Free fermions in disguise: an open chain of six spins with multi-spin terms

Each site has a spin ½ with Pauli matrices X, Y, Z, and a string is a product of these. Enclose the lowest eigenvalue E₀ of
  (a) H = −2X₁ − 2Z₁X₂ − 2Z₂X₃ − Z₂Z₃X₄ − Z₃Z₄X₅ − 2Z₃Z₄Z₅X₆
  (b) H = −X₁ − Z₁X₂ − Z₂X₃ − Z₂Z₃X₄ − 3Z₃Z₄X₅ − 2Z₃Z₄Z₅X₆
  (c) H = −2X₁ − 3Z₁X₂ − 3Z₂X₃ − 3Z₂Z₃X₄ − 3Z₃Z₄X₅ − 2Z₃Z₄Z₅X₆
  (d) H = −2X₁ − 3Z₁X₂ − 3Z₂X₃ − Z₂Z₃X₄ − Z₃Z₄X₅ − 3Z₃Z₄Z₅X₆

Bounds, including intermediate ones, are rounded outwards (lower ones down, upper ones up). Percentages come from the rounded numbers as printed.

(a) A sum Σ aP of mutually anticommuting strings squares to Σ a², so it is at least −√(Σ a²). Splitting the terms into such groups,
  −2X₁ − 2Z₁X₂ ≥ −√(4 + 4) = −2√2
  −2Z₂X₃ − Z₂Z₃X₄ − Z₃Z₄X₅ − 2Z₃Z₄Z₅X₆ ≥ −√(4 + 1 + 1 + 4) = −√10
and E₀ ≥ −2√2 − √10 ≥ −5.9908.

Among earlier terms, the j-th anticommutes with just those from number k on, where k = 1, 2, 2, 3, 3 for j = 2 to 6. As k never falls, the anticommutation graph is a unit interval graph, with no claw and no chordless cycle beyond triangles. By the theorem of Fendley and of Elman, Chapman and Flammia, the levels are then all the sums Σ ±ε, where the 1/ε² are the roots of Q(u), the sum over commuting subsets of terms of Π(−u·coefficient²). Let Qⱼ be Q for the first j terms. A subset either omits the j-th term or omits its neighbours. From Q₀ = 1,
  Q₁ = Q₀ − 4uQ₀ = 1 − 4u
  Q₂ = Q₁ − 4uQ₀ = 1 − 8u
  Q₃ = Q₂ − 4uQ₁ = 1 − 12u + 16u²
  Q₄ = Q₃ − uQ₁ = 1 − 13u + 20u²
  Q₅ = Q₄ − uQ₂ = 1 − 14u + 28u²
  Q₆ = Q₅ − 4uQ₂ = 1 − 18u + 60u²
So x = ε² is a root of x² − 18x + 60:
  ε² = 9 − √21, so 2.101 < ε < 2.102
  ε² = 9 + √21, so 3.685 < ε < 3.686

Hence E₀ ≥ −2.102 − 3.686 = −5.788 and E₀ ≤ −5.786, with a gap of at least 4.202 to the next distinct level. Numerically (uncertified) E₀ ≈ −5.7872, so the first bound was 3.5% too low.

(b) Grouping the terms,
  −X₁ − Z₁X₂ ≥ −√(1 + 1) = −√2
  −Z₂X₃ − Z₂Z₃X₄ − 3Z₃Z₄X₅ − 2Z₃Z₄Z₅X₆ ≥ −√(1 + 1 + 9 + 4) = −√15
and E₀ ≥ −√2 − √15 ≥ −5.2872.

From Q₀ = 1,
  Q₁ = Q₀ − uQ₀ = 1 − u
  Q₂ = Q₁ − uQ₀ = 1 − 2u
  Q₃ = Q₂ − uQ₁ = 1 − 3u + u²
  Q₄ = Q₃ − uQ₁ = 1 − 4u + 2u²
  Q₅ = Q₄ − 9uQ₂ = 1 − 13u + 20u²
  Q₆ = Q₅ − 4uQ₂ = 1 − 17u + 28u²
So x = ε² is a root of x² − 17x + 28:
  ε² = 17/2 − √177/2, so 1.359 < ε < 1.36
  ε² = 17/2 + √177/2, so 3.892 < ε < 3.893

Hence E₀ ≥ −1.36 − 3.893 = −5.253 and E₀ ≤ −5.251, with a gap of at least 2.718 to the next distinct level. Numerically E₀ ≈ −5.2520, so the first bound was 0.67% too low.

(c) Grouping the terms,
  −2X₁ − 3Z₁X₂ ≥ −√(4 + 9) = −√13
  −3Z₂X₃ − 3Z₂Z₃X₄ − 3Z₃Z₄X₅ − 2Z₃Z₄Z₅X₆ ≥ −√(9 + 9 + 9 + 4) = −√31
and E₀ ≥ −√13 − √31 ≥ −9.1734.

From Q₀ = 1,
  Q₁ = Q₀ − 4uQ₀ = 1 − 4u
  Q₂ = Q₁ − 9uQ₀ = 1 − 13u
  Q₃ = Q₂ − 9uQ₁ = 1 − 22u + 36u²
  Q₄ = Q₃ − 9uQ₁ = 1 − 31u + 72u²
  Q₅ = Q₄ − 9uQ₂ = 1 − 40u + 189u²
  Q₆ = Q₅ − 4uQ₂ = 1 − 44u + 241u²
So x = ε² is a root of x² − 44x + 241:
  ε² = 22 − 9√3, so 2.532 < ε < 2.533
  ε² = 22 + 9√3, so 6.13 < ε < 6.131

Hence E₀ ≥ −2.533 − 6.131 = −8.664 and E₀ ≤ −8.662, with a gap of at least 5.064 to the next distinct level. Numerically E₀ ≈ −8.6630, so the first bound was 5.9% too low.

(d) Grouping the terms,
  −2X₁ − 3Z₁X₂ ≥ −√(4 + 9) = −√13
  −3Z₂X₃ − Z₂Z₃X₄ − Z₃Z₄X₅ − 3Z₃Z₄Z₅X₆ ≥ −√(9 + 1 + 1 + 9) = −2√5
and E₀ ≥ −2√5 − √13 ≥ −8.0777.

From Q₀ = 1,
  Q₁ = Q₀ − 4uQ₀ = 1 − 4u
  Q₂ = Q₁ − 9uQ₀ = 1 − 13u
  Q₃ = Q₂ − 9uQ₁ = 1 − 22u + 36u²
  Q₄ = Q₃ − uQ₁ = 1 − 23u + 40u²
  Q₅ = Q₄ − uQ₂ = 1 − 24u + 53u²
  Q₆ = Q₅ − 9uQ₂ = 1 − 33u + 170u²
So x = ε² is a root of x² − 33x + 170:
  ε² = 33/2 − √409/2, so 2.527 < ε < 2.528
  ε² = 33/2 + √409/2, so 5.158 < ε < 5.159

Hence E₀ ≥ −2.528 − 5.159 = −7.687 and E₀ ≤ −7.685, with a gap of at least 5.054 to the next distinct level. Numerically E₀ ≈ −7.6861, so the first bound was 5.1% too low.